Delsarte–Yudin bounds for 25 pure states on ℂP⁴ with the logarithmic repulsion −ln r

N = 25 pure states of a system with 5 levels act as classical particles. Unit vectors x and y have the distance r = √(1 − |⟨x,y⟩|²). The energy E sums −ln r over all 300 pairs, and E₀ is its minimum.

Bounds are rounded outwards (lower ones down, upper ones up). Gaps come from the printed bounds.

With t = |⟨x,y⟩|², a pair has f(t) = −½ ln(1 − t). The zonal polynomials of ℂP⁴ are P₁ = (5t − 1)/4, P₂ = (21t² − 12t + 1)/10, P₃ = (84t³ − 84t² + 21t − 1)/20, P₄ = (330t⁴ − 480t³ + 216t² − 32t + 1)/35, … By the addition theorem, each structure factor S_k = 1 + (2/25) Σ_pairs P_k(t) is a sum of squares. For h = Σ c_k P_k,
E = 312.5 c₀ − 12.5 h(1) + Σ_pairs (f − h) + 12.5 Σ_(k≥1) c_k S_k,
so E₀ ≥ 312.5 c₀ − 12.5 h(1) if h ≤ f and c₁, c₂, … ≥ 0.

Where should h touch f? The uniform moments are ⟨t^j⟩ = 1/5, 1/15, … If S₁ to S_m vanished, a particle's 24 partners would have Σ t^j = 25⟨t^j⟩ − 1 = 4, 2/3, … up to j = m. Rule m, the Gauss or Radau quadrature for these sums, puts w partners at each root t of a polynomial. As f's derivatives are nonnegative, its Hermite interpolant there is an h ≤ f. Each has c_k ≥ 0, and proves E₀ ≥ 12.5 Σ w f. The last column is the rule's own 1 + Σ w P_(m+1)(t), which no real configuration can make negative. All entries are calculated from the unrounded t and w.
m | polynomial | t (w) | f(t) | lower bound | S_(m+1)
1 | 6t − 1 | 1/6 (24) | 0.09116 | 27.3482335 | 0
The rule for m = 2 is the same. Rule 1 has S₃ = 1.7, S₄ = 0.79, S₅ = 0.95, S₆ = 1.1, S₇ = 0.92, and nothing negative up to k = 12, so by duality those degrees add nothing.

The best of 1000 numerical descents has, numerically, the same distances around every particle. Its pairs lie at t = 1/6 (×300), where f = 0.09116. Its verified energy gives 27.3482335 ≤ E₀ ≤ 27.3482336. Random positions average 37.50, so the correlation energy (the amount that the upper bound saves) is 10.15. Relative to the correlation energy, the gap is under 10⁻⁵% at degree 1.

This configuration is thus optimal to the accuracy shown. Numerically it has S₁ = 0, S₂ = 0, S₃ = 1.67.